Bound states of a waveguide link with two leads

· · · · · A B · ·
· · · · · C D E ·
· · F · G H I J K
· L M N O P Q · ↓
← R · · · S · · ·

The lettered columns are 4, 4, 4, 5, 4, 3, 4 and 5 wide, and the rows, from the top, 4, 5, 3, 4 and 5 high. Each arrow continues its row or column to infinity. With hard walls, bound the eigenvalues λₙ of −∇² below the continuum.

Bounds are rounded outwards (lower ones down, upper ones up). Gaps and binding energies come from the printed numbers.

The leads are 5 wide, so the continuum's edge is π²/25 = 0.3947842. Hersch's method gives each shared border its own number p, and adds p∫ψ² over that border to the energy on one side and −p∫ψ² on the other, which changes nothing in total. Each piece then separates into intervals with these Robin coefficients at their ends (∞ at walls), and λ₁ is at least the lowest piece's level. The table gives each interval's two coefficients and its ground state, with rounded constants and coordinates measured within the piece, and adds up the exact levels, each rounded down.

piece | x ends: ground state | y ends: ground state | level ≥
A | (∞, −0.05): sin(0.358x) | (−0.24, ∞): sin(0.0863(4−y)) | 0.128 + 0.007 = 0.135
B | (0.05, ∞): sin(0.554(3−x)) | (−0.44, ∞): sinh(0.407(4−y)) | 0.306 − 0.167 = 0.139
C | (∞, −0.04): sin(0.365x) | (−0.11, 0.24): sinh(0.0181(5−y) + 0.076) | 0.133 − 0.001 = 0.132
D | (0.04, 0.23): cos(0.278x − 0.14) | (0.02, 0.44): sin(0.234(5−y) + 0.49) | 0.077 + 0.054 = 0.131
E | (−0.23, ∞): sin(0.121(4−x)) | (0.06, ∞): sin(0.348(5−y)) | 0.014 + 0.121 = 0.135
F | (∞, ∞): sin(πx/4) | (−0.71, ∞): sinh(0.687(3−y)) | 0.616 − 0.473 = 0.143
G | (∞, −0.36): sinh(0.336x) | (−0.04, ∞): sin(0.497(3−y)) | −0.113 + 0.246 = 0.133
H | (0.36, 0.03): cos(0.263x − 0.94) | (0.09, 0.11): cos(0.252y − 0.34) | 0.069 + 0.063 = 0.132
I | (−0.03, 0.33): cos(0.262x + 0.11) | (0.28, −0.02): cos(0.253y − 0.84) | 0.068 + 0.063 = 0.131
J | (−0.33, 0.63): sinh(0.312(4−x) + 0.54) | (∞, −0.06): sin(0.482y) | −0.098 + 0.232 = 0.134
K | (−0.63, ∞): sinh(0.628(5−x)) | (0.51, ∞): sin(0.727(3−y)) | −0.394 + 0.529 = 0.135
L | (∞, −0.45): sinh(0.420x) | (0.45, ∞): sin(0.562(4−y)) | −0.177 + 0.315 = 0.138
M | (0.45, −0.48): cosh(0.481x + 1.7) | (∞, 0.71): sin(0.608y) | −0.232 + 0.370 = 0.138
N | (0.48, −0.69): cosh(0.691x + 0.86) | (∞, ∞): sin(πy/4) | −0.478 + 0.616 = 0.138
O | (0.69, −0.23): sinh(0.197x + 0.29) | (∞, 0.04): sin(0.417y) | −0.039 + 0.173 = 0.134
P | (0.23, 0.16): cos(0.292x − 0.67) | (0.69, −0.09): sin(0.218y + 0.31) | 0.085 + 0.047 = 0.132
Q | (−0.16, ∞): sin(0.395(3−x)) | (∞, −0.28): sinh(0.152y) | 0.156 − 0.024 = 0.132
R | (0.51, ∞): sin(0.574(4−x)) | (∞, −0.45): sinh(0.439y) | 0.329 − 0.193 = 0.136
S | (∞, ∞): sin(πx/4) | (∞, −0.69): sinh(0.689y) | 0.616 − 0.475 = 0.141

The leads at K and R, with p = −0.51, have π²/25 − 0.51² ≥ 0.134. So λ₁ ≥ 0.131.

Cutting off a lead 1.5 widths down with a Robin wall of coefficient κ leaves a tail that costs at least its threshold minus κ². So λₙ is at least the smaller of that and the cut region's n-th level, which finite elements bound by Lehmann–Goerisch. The same functions, with tails that decay at the rate κ, give upper bounds. Binding is the edge minus the upper bound.

n | κ | lower | upper | binding/edge | gap/binding
1 | 0.4974 | 0.147320 | 0.147323 | 62.7% | 0.0012%
2 | 0.3866 | 0.245231 | 0.245235 | 37.9% | 0.0027%
3 | 0.1748 | 0.364198 | 0.364206 | 7.75% | 0.026%

Neumann cuts at the arrows' tails leave level 4 at or above 0.3996, so exactly three levels lie below the edge. The maps give the trial probabilities in percent (uncertified), with the sign of ψ, or ± where both signs matter.

n = 1, with under 1% in the leads:
 ·  ·  ·  ·  1  1  ·  ·
 ·  ·  ·  · 16 22  6  ·
 · <1  ·  2 18 14  3 <1
<1 <1 <1  3 11  3  ·  ·
<1  ·  ·  · <1  ·  ·  ·

n = 2, with under 1% in the leads:
  ·   ·   ·   ·  −4  −3   ·   ·
  ·   ·   ·   ·  −8 −16  −6   ·
  ·  <1   ·  +7 +10  ±1  −1  <1
 <1  <1  <1 +15 +25  +3   ·   ·
 <1   ·   ·   ·  +1   ·   ·   ·

n = 3, with under 1% in the leads:
  ·   ·   ·   · +17  +9   ·   ·
  ·   ·   ·   · +18 ±11  −8   ·
  ·  <1   ·  +4  ±2 −11  −8  <1
 <1  <1  <1  +8  ±2  −2   ·   ·
 <1   ·   ·   ·  <1   ·   ·   ·